Quantum Max Cut on a graph with 8 vertices and 12 edges

On 8 qubits, hᵢⱼ = (1 − SWAPᵢⱼ)/2 projects on a singlet. Bound the top eigenvalue λ of Σ hᵢⱼ over the 12 edges 1–2, 1–4, 2–3, 2–5, 3–4, 3–8, 4–5, 5–6, 5–7, 6–7, 6–8, 7–8.

Bounds are rounded outwards (lower ones down, upper ones up). Percentages come from the printed bounds, and the share of λ that the matching achieves is rounded down.

Any state's score bounds λ from below. A maximum cut, {1,3,5,8} | {2,4,6,7}, misses 3–8, 6–7, and scores 10/2 as a product state. Singlets on the matching 1–4, 2–3, 5–7, 6–8 leave 1/4 on the other edges, and score 4 + 8/4 = 6.

From above, a star of d edges has Σh ≤ (d+1)/2, so the positive parts of 2⟨h⟩ − 1 form a fractional matching. Its dual, yᵢ + yⱼ ≥ 1 with y = 1/2 on every vertex, gives λ ≤ (12 + 4)/2 = 8.

Squares of Hermitian operators are nonnegative, and expand by h² = h and {hᵢⱼ, hᵢₖ} = (hᵢⱼ + hᵢₖ − hⱼₖ)/2. Images are under the 4 symmetries generated by (6 7) and (2 4).
  (7 − 4(h₁₂ + h₂₃) − 3h₂₅)² = 49 − 26(h₁₂ + h₂₃) − 21h₂₅ − 8h₁₃ − 6(h₁₅ + h₃₅), weight 1, 2 images
  (4 − (h₂₅ + h₄₅) − 2(h₅₆ + h₅₇))² = 16 − 4.5(h₂₅ + h₄₅) − 8(h₅₆ + h₅₇) − 0.5h₂₄ − (h₂₆ + h₂₇ + h₄₆ + h₄₇) − 2h₆₇, weight 1
  (2 − (h₃₈ + h₆₈ + h₇₈))² = 4 − 2(h₃₈ + h₆₈ + h₇₈) − 0.5(h₃₆ + h₃₇ + h₆₇), weight 13
  (3 − 2(h₅₆ + h₅₇ + h₆₇))² = 9 − 6(h₅₆ + h₅₇ + h₆₇), weight 3
The weighted sum is ≥ 0, with constant 2×49 + 16 + 13×4 + 3×9 = 193. Dropping non-edges, each coefficient of −h should reach 26:
  1–2, 1–4: 26
  2–3, 3–4: 26
  2–5, 4–5: 21 + 4.5 = 25.5, short by 0.5 each
  3–8: 13×2 = 26
  5–6, 5–7: 8 + 3×6 = 26
  6–7: 2 + 13×0.5 + 3×6 = 26.5
  6–8, 7–8: 13×2 = 26
Since h ≤ 1, λ ≤ (193 + 1)/26 < 7.4616.

Diagonalization certifies 6.94727 ≤ λ ≤ 6.94728. Measured from the lower end, the stars are 15% off and these squares 7.4%. At level k of a hierarchy, a semidefinite program finds the best sum of squares of degree-k polynomials in Paulis or swaps:
  Pauli level 1 (17 moments): λ ≤ 9.3542, 35% off
  swap level 1 (104 moments): λ ≤ 7.0153, 0.98% off
  Pauli level 2 (104 moments): λ ≤ 6.9527, 0.078% off
  swap level 1 plus products of two edges (197 moments, 0.2 s): λ ≤ 6.94728, <0.001% off

Uncertified ⟨h⟩ at swap level 1 (in brackets, the top eigenstate), for one edge of each symmetry class: 0.74 (0.72) on 1–2, 0.66 (0.74) on 2–3, 0.51 (0.44) on 2–5, 0.50 (0.27) on 3–8, 0.60 (0.70) on 5–6, 0.24 (0.00) on 6–7, 0.63 (0.74) on 6–8. The relaxation puts 4.057 on the 10 pairs within {1…5}, where a total spin ≥ 1/2 allows (5 − 1)(5 + 3)/8 = 4. That constraint alone gives 6.9878, closing 40% of the gap.

Total spin 4 scores 0. For each lower total spin S, the top eigenvalue, and its bound from swap level 1 with ⟨hS²⟩ = S(S+1)⟨h⟩ imposed:
  S = 3, irrep [7,1], dimension 8 − 1 = 7: x/2 ≈ 2.903, where x⁴ − 14x³ + 66x² − 118x + 64 = 0; bound 2.903
  S = 2, irrep [6,2], dimension 28 − 8 = 20: 4.906; bound 5.084
  S = 1, irrep [5,3], dimension 56 − 28 = 28: 6.388; bound 6.512
  S = 0, irrep [4,4], dimension 70 − 56 = 14: 6.947; bound 6.959
Only S = 0 has a bound reaching λ.

By the printed squares alone, the matching achieves 6/7.4616 ≥ 80.4% of λ.